The order of the levels of the cut-off Coulomb potential

In the continuum in three dimensions, H = −½∇² + V(r) in atomic units, with V(r) = −1/(r + 1). A level's label starts with its number of radial nodes plus ℓ + 1. In what order do the lowest levels come, and how short a proof does each step have?

Bounds are rounded outwards (lower ones down, upper ones up), and each staircase's heights away from the curve that it bounds, sometimes with an extra margin. Gaps between levels come from the printed numbers.

At a fixed energy ε, w = √r times the radial function obeys w″ = Qw in the variable ln r, with Q = (ℓ + ½)² + 2r²(V − ε). By Sturm's theorem its zeros count the sector's levels below ε, and raising Q can only remove zeros. So a staircase above Q can prove that one level is below ε, and a staircase below Q that the next is above. The table lists consecutive levels from a validated integration, with the running number of states, not counting spin. It then gives the gap to the next level, between the middles of their intervals and relative to the lower one's binding energy, a separating ε, and the fewest steps found for the two staircases, with at most 60 each and round radii.

level | E between | states | gap | ε | steps
1s | −0.1804 and −0.1803 | 1 | 54% | −0.1 | 4 + 4
2p | −0.08287 and −0.08286 | 4 | 16% | −0.076 | 14 + 22
2s | −0.06959 and −0.06958 | 5 | 35% | −0.052 | 8 + 3
3d | −0.04502 and −0.04501 | 10 | 7.2% | −0.044 | 37 + 28
3p | −0.04179 and −0.04178 | 13 | 12% | −0.04 | 38 + 32
3s | −0.03682 and −0.03681 | 14 | 25% | −0.03 | 13 + 5
4f | −0.027589 and −0.027588 | 21 | 3.5% | – | none found
4d | −0.026626 and −0.026625 | 26 | 5.6% | – | none found
4p | −0.02514 and −0.02513 | 29 | – | – | –

Two of these pairs of staircases are written out below. On a step of height ±k², let a be k times its length in ln r. Then y = w′/w becomes k(y + k tanh a)/(k + y tanh a) for +k², and k(y − k tan a)/(k + y tan a) for −k². A finite first step starts w at y = k, and the last step adds a zero if it's entered with y < −k. A wall is an infinitely high step, which starts w at zero or ends the count. Each row gives the radius where a step ends, its height (proved in interval arithmetic), a, the new y and the zeros so far. The proof itself uses unrounded a and y.

For 2p < −0.076, Q = 2.25 + 0.152r² − 2r²/(1 + r), and a staircase above Q must give at least one zero:
r | height | a | y | zeros
1.25 | 2.26 | – | 1.503 | 0
1.9 | 1.1 | 0.4391 | 1.216 | 0
2.5 | 0.31 | 0.1528 | 0.9772 | 0
3.1 | −0.37 | 0.1308 | 0.7406 | 0
3.7 | −0.97 | 0.1743 | 0.5009 | 0
4.4 | −1.49 | 0.2115 | 0.2194 | 0
5.2 | −1.97 | 0.2345 | −0.1117 | 0
7.7 | −2.36 | 0.6031 | −1.231 | 0
9.1 | −1.56 | 0.2087 | −1.890 | 0
10.5 | −0.16 | 0.05724 | −2.623 | 0
12.5 | 2.86 | 0.2949 | −3.851 | 0
15.5 | 9.65 | 0.6682 | −7.373 | 0
23.5 | 41.12 | 2.669 | 7.363 | 1
∞ | wall | – | – | 1

For 2s > −0.076, Q = 0.25 + 0.152r² − 2r²/(1 + r), and a staircase below Q must give at most one zero:
r | height | a | y | zeros
0.195 | 0.19 | – | 0.4359 | 0
0.37 | 0.07 | 0.1695 | 0.3763 | 0
0.52 | −0.07 | 0.09004 | 0.3123 | 0
0.66 | −0.21 | 0.1093 | 0.2438 | 0
0.83 | −0.4 | 0.1449 | 0.1434 | 0
1 | −0.6 | 0.1443 | 0.03000 | 0
1.15 | −0.78 | 0.1234 | −0.07923 | 0
1.35 | −1.03 | 0.1627 | −0.2491 | 0
1.55 | −1.27 | 0.1557 | −0.4412 | 0
1.8 | −1.58 | 0.1880 | −0.7290 | 0
2.1 | −1.93 | 0.2142 | −1.164 | 0
2.5 | −2.38 | 0.2690 | −2.007 | 0
3.1 | −2.98 | 0.3713 | −4.894 | 0
8.4 | −4.6 | 2.138 | −0.3332 | 1
9.5 | −4.04 | 0.2473 | −0.8775 | 1
10.5 | −3.23 | 0.1799 | −1.322 | 1
11.5 | −2.17 | 0.1340 | −1.729 | 1
12.5 | −0.81 | 0.07504 | −2.101 | 1
14 | 0.85 | 0.1045 | −2.628 | 1
16 | 3.9 | 0.2637 | −3.225 | 1
19.5 | 9.04 | 0.5948 | −3.790 | 1
∞ | 20.95 | – | k ≈ 4.577 | 1

For 3s < −0.03, Q = 0.25 + 0.06r² − 2r²/(1 + r), and a staircase above Q must give at least three zeros:
r | height | a | y | zeros
0.8 | 0.3 | – | 0.5477 | 0
1.3 | −0.4 | 0.3071 | 0.2724 | 0
1.9 | −1.1 | 0.3980 | −0.1520 | 0
2.8 | −2 | 0.5484 | −1.087 | 0
6.2 | −3.4 | 1.466 | 4.044 | 1
8 | −8.1 | 0.7254 | 0.6728 | 1
10.5 | −10.1 | 0.8642 | −2.444 | 1
22.5 | −12.3 | 2.673 | −0.4942 | 2
25.5 | −9.8 | 0.3918 | −1.912 | 2
29 | −5.3 | 0.2961 | −3.502 | 2
34 | 3.6 | 0.3018 | −6.416 | 2
44 | 30.4 | 1.422 | 42.48 | 3
∞ | wall | – | – | 3

For 4f > −0.03, Q = 12.25 + 0.06r² − 2r²/(1 + r), and a staircase below Q must give no zeros:
r | height | a | y | zeros
7.8 | 2.07 | – | 1.439 | 0
11 | −0.66 | 0.2793 | 0.7996 | 0
25 | −2.54 | 1.308 | −1.790 | 0
33 | 1.67 | 0.3588 | −2.571 | 0
∞ | 13.53 | – | k ≈ 3.678 | 0